Bottom of the lowest band, from local energies, in a base-centred orthorhombic lattice with space group Ccc2

A particle in the infinite continuum has H = −∇² + V, where

V = 1.5 C₁ − 2.5 C₂ + C₃
C₁ = cos x cos y
C₂ = sin x sin y cos z
C₃ = sin 2z

The coordinates are the phases bᵢ·r of the conventional cell's reciprocal basis, so ∇² = ∂x² + 1.5∂y² + 2∂z², with energies in units of ħ²b₁²/2m. Reciprocal vectors G = (h, j, l) have integer entries with h + j even, and |G|² = h² + 1.5j² + 2l². Bound the least energy E₀, which is measured from V's mean.

Bounds are rounded outwards (lower ones down, upper ones up). Percentages come from the printed numbers.

Term by term V ≥ −(1.5×1 + 2.5×1 + 1×1) = −5, and subdividing the cell proves V ≥ v = −3.04. To improve on E₀ ≥ −3.04, write H = (∇ + ∇S)†·(∇ + ∇S) + ε, with S real and periodic. Here ε = V + ∇²S − |∇S|² is the local energy of exp(−S). The first term is nonnegative and annihilates exp(−S), so min ε ≤ E₀ ≤ max ε (Barta).

Build S from C₁, C₂ and C₃. Each symmetrized wave C below has −∇²C = tC, so its coefficient in ∇Cᵢ·∇Cⱼ is that in CᵢCⱼ times (tᵢ + tⱼ − t)/2.

wave | t | size at most
C₁ | 2.5 | 1
C₂ | 4.5 | 1
C₃ | 8 | 1
C₄ = cos 2x | 4 | 1
C₅ = sin x sin y sin z | 4.5 | 1
C₆ = cos 2y | 6 | 1
C₇ = cos 2z | 8 | 1
C₈ = cos 2x cos 2y | 10 | 1
C₉ = cos x cos y sin 2z | 10.5 | 1
C₁₀ = sin 2x sin 2y cos z | 12 | 1
C₁₁ = cos 2x cos 2z | 12 | 1
C₁₂ = cos 2y cos 2z | 14 | 1
C₁₃ = cos 2x cos 2y cos 2z | 18 | 1
C₁₄ = sin x sin y sin 3z | 20.5 | 1
C₁₅ = cos 4z | 32 | 1

C₁² = 1/4 + (1/4) C₄ + (1/4) C₆ + (1/4) C₈, so |∇C₁|² = 5/8 + (1/8) C₄ − (1/8) C₆ − (5/8) C₈
C₁C₂ = (1/4) C₁₀, so ∇C₁·∇C₂ = −(5/8) C₁₀
C₁C₃ = C₉, so ∇C₁·∇C₃ = 0
C₂² = 1/8 − (1/8) C₄ − (1/8) C₆ + (1/8) C₇ + (1/8) C₈ − (1/8) C₁₁ − (1/8) C₁₂ + (1/8) C₁₃, so |∇C₂|² = 9/16 − (5/16) C₄ − (3/16) C₆ + (1/16) C₇ − (1/16) C₈ + (3/16) C₁₁ + (5/16) C₁₂ − (9/16) C₁₃
C₂C₃ = (1/2) C₅ + (1/2) C₁₄, so ∇C₂·∇C₃ = 2 C₅ − 2 C₁₄
C₃² = 1/2 − (1/2) C₁₅, so |∇C₃|² = 4 + 4 C₁₅

For S = s₁C₁ + s₂C₂ + s₃C₃, ε has mean −0.625 s₁² − 0.5625 s₂² − 4 s₃², and its terms include C₁ times 1.5 − 2.5 s₁, C₂ times −2.5 − 4.5 s₂ and C₃ times 1 − 8 s₃.

The coefficients 0.6, −5/9 and 0.125 would make ∇²S cancel V. Tuned for a term-by-term estimate, S = 0.6 C₁ − 0.55 C₂ + 0.12 C₃ gives
ε = −0.45275625 − 0.025 C₂ + 0.04 C₃ + 0.04953125 C₄ + 0.264 C₅ + 0.10171875 C₆ − 0.01890625 C₇ + 0.24390625 C₈ − 0.4125 C₁₀ − 0.05671875 C₁₁ − 0.09453125 C₁₂ + 0.17015625 C₁₃ − 0.264 C₁₄ − 0.0576 C₁₅.
The waves add up to at most 1.7986 in size, so E₀ ≥ −2.252.

Tuned for the true minimum, S = 0.36 C₁ − 0.39 C₂ + 0.12 C₃ gives
ε = −0.22415625 + 0.6 C₁ − 0.745 C₂ + 0.04 C₃ + 0.03133125 C₄ + 0.1872 C₅ + 0.04471875 C₆ − 0.00950625 C₇ + 0.09050625 C₈ − 0.1755 C₁₀ − 0.02851875 C₁₁ − 0.04753125 C₁₂ + 0.08555625 C₁₃ − 0.1872 C₁₄ − 0.0576 C₁₅.
At (π/2, π/2, 0), ε ≈ −0.860, and subdivision proves −0.897 ≤ ε ≤ 0.73 everywhere.

Since min ε is concave in S, it can be maximized numerically, and then proved by subdivision. The listed waves join S in order of their terms' sizes in the last ε above. The shortfall is measured from the upper end of −0.4299 ≤ E₀ ≤ −0.4298, which Ritz's method and a Schur complement give in 473 fully symmetric functions (the ground state is positive, so it has that symmetry).

waves in S | rounded coefficients of C₁, C₂, C₃ | E₀ ≥ | relative shortfall | time
C₁, C₂ and C₃ | 0.36, −0.39, 0.12 | −0.894 | 108% | 55 ms
+ C₅, C₁₄ | 0.42, −0.46, 0.12 | −0.707 | 64% | 0.2 s
+ C₈, C₁₀, C₁₃ | 0.48, −0.49, 0.12 | −0.584 | 36% | 1.5 s
+ C₄, C₆, C₇, C₉, C₁₁, C₁₂, C₁₅ | 0.51, −0.51, 0.12 | −0.503 | 17% | 0.7 s
+ 15 more from the previous row's ε | 0.53, −0.52, 0.12 | −0.482 | 12% | 0.96 s

The dual of the first row minimizes the energy over densities subject only to the uncertainty relation ⟨−∇²⟩ ≥ (25/16) ⟨C₁⟩²/⟨5/8 + (1/8) C₄ − (1/8) C₆ − (5/8) C₈⟩ and those for other mixtures of C₁, C₂ and C₃. These means are uncertified:

mean of | relaxed density | ground state
C₁ | 0 | −0.25
C₂ | 0.41 | 0.12
C₃ | −0.43 | −0.13
−∇² | 0.55 | 0.38

Second-order perturbation theory gives −1.5²×(1/4)/2.5 − 2.5²×(1/8)/4.5 − 1²×(1/2)/8 ≈ −0.4611, which is provably too low, by about 7.3% of |E₀|.